Bottom of the lowest band, from local energies, in a rectangular lattice with plane group p2gg

A particle in the infinite continuum has H = −∇² + V, where

V = −3 C₁ + 4 C₂
C₁ = cos x cos y
C₂ = sin 2x sin y

The coordinates are the phases bᵢ·r of the cell's reciprocal basis, so ∇² = ∂x² + 2∂y², with energies in units of ħ²b₁²/2m. Reciprocal vectors G = (h, j) have integer entries, and |G|² = h² + 2j². Bound the least energy E₀, which is measured from V's mean.

Bounds are rounded outwards (lower ones down, upper ones up). Percentages come from the printed numbers.

Term by term V ≥ −(3×1 + 4×1) = −7, and subdividing the cell proves V ≥ v = −4.57. To improve on E₀ ≥ −4.57, write H = (∇ + ∇S)†·(∇ + ∇S) + ε, with S real and periodic. Here ε = V + ∇²S − |∇S|² is the local energy of exp(−S). The first term is nonnegative and annihilates exp(−S), so min ε ≤ E₀ ≤ max ε (Barta).

Build S from C₁ and C₂. Each symmetrized wave C below has −∇²C = tC, so its coefficient in ∇Cᵢ·∇Cⱼ is that in CᵢCⱼ times (tᵢ + tⱼ − t)/2.

wave | t | size at most
C₁ | 3 | 1
C₂ | 6 | 1
C₃ = cos 2x | 4 | 1
C₄ = cos 2y | 8 | 1
C₅ = sin x sin 2y | 9 | 1
C₆ = cos 2x cos 2y | 12 | 1
C₇ = cos 4x | 16 | 1
C₈ = sin 3x sin 2y | 17 | 1
C₉ = cos 4x cos 2y | 24 | 1

C₁² = 1/4 + (1/4) C₃ + (1/4) C₄ + (1/4) C₆, so |∇C₁|² = 3/4 + (1/4) C₃ − (1/4) C₄ − (3/4) C₆
C₁C₂ = (1/4) C₅ + (1/4) C₈, so ∇C₁·∇C₂ = −C₈
C₂² = 1/4 − (1/4) C₄ − (1/4) C₇ + (1/4) C₉, so |∇C₂|² = 3/2 − (1/2) C₄ + (1/2) C₇ − (3/2) C₉

For S = s₁C₁ + s₂C₂, ε has mean −0.75 s₁² − 1.5 s₂², and its terms include C₁ times −3 − 3 s₁ and C₂ times 4 − 6 s₂.

The coefficients −1 and 2/3 would make ∇²S cancel V. Tuned for a term-by-term estimate, S = −0.43 C₁ + 0.64 C₂ gives
ε = −0.753075 − 1.71 C₁ + 0.16 C₂ − 0.046225 C₃ + 0.251025 C₄ + 0.138675 C₆ − 0.2048 C₇ − 0.5504 C₈ + 0.6144 C₉.
The waves add up to at most 3.676 in size, so E₀ ≥ −4.43.

Tuned for the true minimum, S = −0.49 C₁ + 0.46 C₂ gives
ε = −0.497475 − 1.53 C₁ + 1.24 C₂ − 0.060025 C₃ + 0.165825 C₄ + 0.180075 C₆ − 0.1058 C₇ − 0.4508 C₈ + 0.3174 C₉.
Subdivision proves −1.86 ≤ ε ≤ 1.8 everywhere.

Since min ε is concave in S, it can be maximized numerically, and then proved by subdivision. The listed waves join S in order of their terms' sizes in the last ε above. The shortfall is measured from the upper end of −1.1980 ≤ E₀ ≤ −1.1979, which Ritz's method and a Schur complement give in 461 fully symmetric functions (the ground state is positive, so it has that symmetry).

waves in S | rounded coefficients of C₁, C₂ | E₀ ≥ | relative shortfall | time
C₁ and C₂ | −0.49, 0.46 | −1.859 | 55% | 49 ms
+ C₈, C₉ | −0.63, 0.56 | −1.644 | 37% | 29 ms
+ C₄, C₆, C₇ | −0.71, 0.56 | −1.423 | 19% | 58 ms
+ C₃, C₅ | −0.73, 0.56 | −1.379 | 15% | 84 ms
+ 9 more from the previous row's ε | −0.81, 0.60 | −1.256 | 4.9% | 0.3 s
+ 18 more from the previous row's ε | −0.85, 0.62 | −1.210 | 1.0% | 1.0 s

Add one wave to C₁ and C₂ and optimize again, for six of the seven others. C₃ with a rounded coefficient of −0.023 gives E₀ ≥ −1.768 (removing 14% of the shortfall), C₄ with 0.024 gives −1.736 (19%), C₆ with 0.014 gives −1.733 (19%), C₇ with −0.011 gives −1.757 (15%), C₈ with 0.011 gives −1.823 (5.4%) and C₉ with 0.012 gives −1.710 (23%).

Second-order perturbation theory gives −3²×(1/4)/3 − 4²×(1/4)/6 ≈ −1.417, which is provably too low, by about 18% of |E₀|.